Free energy of a mixed-spin Heisenberg cluster on a ring of 6

Quantum spins a, c, e of size 1/2 and b, d, f of size 3/2 have H = ΣJ S·S′ = a·b + c·d + e·f + 2 (a·f + b·c + d·e). With ħ and Boltzmann's constant 1, bound F = −T ln Z at T = 3.

Bounds are rounded outwards (lower ones down, upper ones up), and the gaps between them come from the printed numbers.

There are 2³ × 4³ = 512 states. With X = S(S + 1) = 3/4 and 15/4, the means mₙ of Hⁿ over them are m₁ = 0, m₂ = ΣJ²XX′/3 = (3×(3/4)×(15/4) + 3×4×(3/4)×(15/4))/3 = 225/16 and, with no triangles, m₃ = −ΣJ³XX′/6 = −(3×(3/4)×(15/4) + 3×8×(3/4)×(15/4))/6 = −405/32. Exact integer traces give the next ones as 123345/256, −337095/256, 97489665/4096, −944806275/8192.

Adding angular momenta, a·b ≥ −5/4, 2 a·f ≥ −5/2, 2 b·c ≥ −5/2, c·d ≥ −5/4, 2 d·e ≥ −5/2 and e·f ≥ −5/4, so H ≥ −45/4. Parallel spins give the ceiling 27/4.

Z/512 is the mean over the spectrum of φ(x) = exp(−(1/3)x), whose derivatives alternate in sign. A Gauss, Radau or Lobatto rule replaces the spectrum by a few weighted nodes with the same first K moments. It fixes none, one or both of those two ends as nodes, and the others are the roots of an orthogonal polynomial. By Hermite's remainder it overestimates Z if it has a node at −45/4, and otherwise underestimates it.
K = 2: Radau gives (1/10) φ(−45/4) + (9/10) φ(5/4) ≈ 4.2521 + 0.5933, so F ≥ −23.450.
   Radau gives (81/106) φ(−25/12) + (25/106) φ(27/4) ≈ 1.530 + 0.025, so F ≤ −20.039.
K = 3: Lobatto gives (167/3672) φ(−45/4) + 0.783725 φ(−9/11) + (455/2664) φ(27/4) ≈ 1.9338 + 1.0295 + 0.0180, so F ≥ −21.993.
   Gauss, from the roots of 80x² + 72x − 1125, gives 0.4404 φ((−9 − 3√634)/20) + 0.5596 φ((−9 + 3√634)/20) ≈ 1.802 + 0.185, so F ≤ −20.774.
K = 4: Radau, from the roots of 208x² − 256x − 2371, gives 0.02065 φ(−45/4) + 0.5436 φ(−2.816) + 0.4357 φ(4.047) ≈ 0.878 + 1.390 + 0.113, so F ≥ −21.318.
   Radau, from the roots of 2672x² + 11712x − 18185, gives 0.2646 φ(−5.599) + 0.62920 φ(1.2156) + 0.1062 φ(27/4) ≈ 1.7105 + 0.4196 + 0.0112, so F ≤ −20.999.
K = 5: Lobatto, from the roots of 301168x² + 643992x − 2602849, gives 0.011347 φ(−45/4) + 0.368556 φ(−4.19735) + 0.5353 φ(2.059) + 0.08480 φ(27/4) ≈ 0.4825 + 1.4932 + 0.2695 + 0.0089, so F ≥ −21.154.
   Gauss, from the roots of x³ + 2.5861x² − 31.935x − 23.711, gives 0.1490 φ(−6.780) + 0.5633 φ(−0.7127) + 0.2877 φ(4.907) ≈ 1.4279 + 0.7144 + 0.0561, so F ≤ −21.078.
K = 6: Radau, from the roots of x³ − 0.03334x² − 28.71x + 6.148, gives 0.0063489 φ(−45/4) + 0.23074 φ(−5.446) + 0.53234 φ(0.2144) + 0.23057 φ(5.265) ≈ 0.270 + 1.417 + 0.496 + 0.040, so F ≥ −21.112.
   Radau, from the roots of x³ + 6.5173x² − 14.704x − 50.466, gives 0.092016 φ(−7.5788) + 0.45578 φ(−2.1037) + 0.3895 φ(3.165) + 0.06273 φ(27/4) ≈ 1.1508 + 0.9190 + 0.1356 + 0.0066, so F ≤ −21.096.

Twenty traces took 0.1 s. Gaps are relative to −T ln 512 − F, which is 2.39 at the last row's midpoint.
K | F ≥ | F ≤ | gap
6 | −21.112 | −21.096 | 0.67%
7 | −21.1036 | −21.1009 | 0.11%
8 | −21.10185 | −21.10148 | 0.015%
9 | −21.101585 | −21.101545 | 0.0017%
10 | −21.1015633 | −21.1015581 | 0.00022%
11 | −21.10156013 | −21.10155955 | 2.4×10⁻⁵%
For the lower bound at K = 6, the floor −9.17 from a certified diagonalization gives −21.105.

The susceptibility has χT = tr M²e^(−H/T)/Z, with M = ΣSᶻ. The same rules bound that trace, on the spectrum weighted by M², and it is divided by the opposite bound on Z. The mean of M² over all states is ΣX/3 = 9/2, that of M²H is (2/9)ΣJXX′ = 45/8, and higher powers of H give 2235/32, 19035/128, 1233045/512, 7009425/2048. With K = 12:
T | F ≥ | F ≤ | χT ≥ | χT ≤
12 | −75.458 | −75.457 | 4.056 | 4.057
6 | −38.637 | −38.636 | 3.675 | 3.676
3 | −21.102 | −21.101 | 3.136 | 3.137
3/2 | −13.641 | −13.640 | 2.826 | 2.827
3/4 | −10.96 | −10.93 | 3.16 | 3.29